How much charge puts NLi⁹⁺'s 5gγ level at −1.28?

An electron in ℝ³ has H = −½Δ − λ(7/r_A + 3/r_B) in atomic units, with A and B fixed 2.5 apart. 5gγ is the lowest level with axial angular momentum 4. We enclose the coupling λ at which its energy is −1.28.

Bounds are rounded outwards (lower ones down, upper ones up), and the denominator ⟨P·WP⟩ is rounded down. Gaps come from the printed bounds.

Put ξ = (r_A+r_B)/2.5, η = (r_B−r_A)/2.5 and ψ = (x+iy)⁴e^(−2ξ)P(ξ,η), with AB along z. Times 2r_Ar_B, the equation becomes LP = λWP, with W = 25ξ + 10η ≥ 15 and
LP = −(ξ²−1)(P_ξξ − 4P_ξ) − 10ξ(P_ξ − 2P) − (1−η²)(P_ηη − 4P) + 10ηP_η.
L is symmetric for the weight [(ξ²−1)(1−η²)]⁴e^(−4ξ), under which ξ and η are independent, with ⟨ξ⟩ = 23029/8564, ⟨ξ²⟩ = 132273/17128, ⟨ξ³⟩ = 1622107/68512, ⟨ξ⁴⟩ = 5303297/68512, ⟨η²⟩ = 1/11, ⟨η⁴⟩ = 3/143, ⟨η⁶⟩ = 1/143 and ⟨η⁸⟩ = 7/2431.

λ is the lowest eigenvalue of this problem, and Temple's bound needs a floor ρ under the second. The values of 1/λ are the eigenvalues of the attraction relative to −½Δ + 1.28. For one charge Z they are (5/8)Z times 1/5 (once), 1/6, 1/7, …, from hydrogen's levels at m = 4. By Weyl's inequality, the sum's second is at most A's second plus B's first. So 1/λ₂ ≤ (35/8)(1/6) + (15/8)(1/5), and ρ = 48/53 will do. Adding the two top ones already gives λ ≥ 4/5.

L acts as
L(1) = 4 + 20ξ − 4η²,
L(η) = 14η + 20ξη − 4η³,
L(η²) = −2 + 26η² + 20ξη² − 4η⁴,
L(ξ) = −4 − 6ξ + 24ξ² − 4ξη²,
so P = 11 + ξ + 10η + 5η² has LP = 30 + 214ξ + 140η + 24ξ² + 200ξη + 86η² + 96ξη² − 40η³ − 20η⁴ and WP = 275ξ + 110η + 25ξ² + 260ξη + 100η² + 125ξη² + 50η³.
Then ⟨P·LP⟩/⟨P·WP⟩ ≈ 12429.81/14737.76, the mean, is between 0.84339 and 0.8434, so λ ≤ 0.8434. The residual f = LP − 0.84WP is
30 − 17ξ + 47.6η + 3ξ² − 18.4ξη + 2η² − 9ξη² − 82η³ − 20η⁴.
Averaged over η, f² is about 975.64 − 1155.2ξ + 527.87ξ² − 106.91ξ³ + 9.0000ξ⁴, and its exact coefficients give ⟨f²⟩ ≤ 112. The variance is at most ⟨f²/W⟩/⟨P·WP⟩, and W ≥ 15 puts that under 112/(15×14737.76) ≤ 0.000507. Temple's bound, mean − variance/(ρ − mean), is λ ≥ 0.84339 − 0.000507/(48/53 − 0.8434) ≥ 0.8352.

Goerisch's device recovers what W ≥ 15 wastes: for any polynomial w, ⟨f²/W⟩ ≤ 2⟨fw⟩ − ⟨Ww²⟩ + ⟨(f−Ww)²⟩/15. From 7.47 at w = 0, the best w of degrees (0,1) in ξ and η gives 3.37 (λ ≥ 0.83971), (1,2) gives 2.56 (λ ≥ 0.84060), (1,4) gives 1.90 (λ ≥ 0.84131), (2,6) gives 1.60 (λ ≥ 0.84164) and (4,8) gives 1.55 (λ ≥ 0.84170).

At w = 0, dropping any term but the 11 from 11 + ξ + 10η + 5η² leaves [0.714, 0.854] without 10η, [0.820, 0.845] without 5η² and [0.832, 0.844] without ξ.

Lehmann's method maximizes Temple's bound over all P of given degrees in ξ and η, still with ρ = 48/53. The small w has the same degrees as P, and the large w, which the gap refers to, one more in ξ and two more in η. Each row raises whichever degree turns out to help more.
degrees | λ ≥ (small w) | λ ≥ (large w) | λ ≤ | gap/λ | time
(0,0) | 0.708 | 0.816 | 0.855 | 4.6% | 2 ms
(0,1) | 0.8184 | 0.8365 | 0.8446 | 0.96% | 3 ms
(0,2) | 0.8334 | 0.8403 | 0.8436 | 0.39% | 4 ms
(1,2) | 0.84118 | 0.84234 | 0.84289 | 0.065% | 10 ms
(1,3) | 0.84238 | 0.84268 | 0.84284 | 0.019% | 20 ms
(2,3) | 0.842706 | 0.842788 | 0.842824 | 0.0043% | 40 ms
(2,4) | 0.842782 | 0.842806 | 0.842822 | 0.0019% | 60 ms
(3,4) | 0.8428132 | 0.8428180 | 0.8428206 | 0.00031% | 0.1 s
(4,4) | 0.84281709 | 0.84281948 | 0.84282046 | 0.00012% | 0.3 s

By scaling, charges 7 and 3 at the distance 2.5λ have the energy (−1.28)/λ². By the virial theorem, distance times energy falls as they part, so NLi⁹⁺ at 2.5 has 5gγ below (−1.28)/0.842821 ≤ −1.518.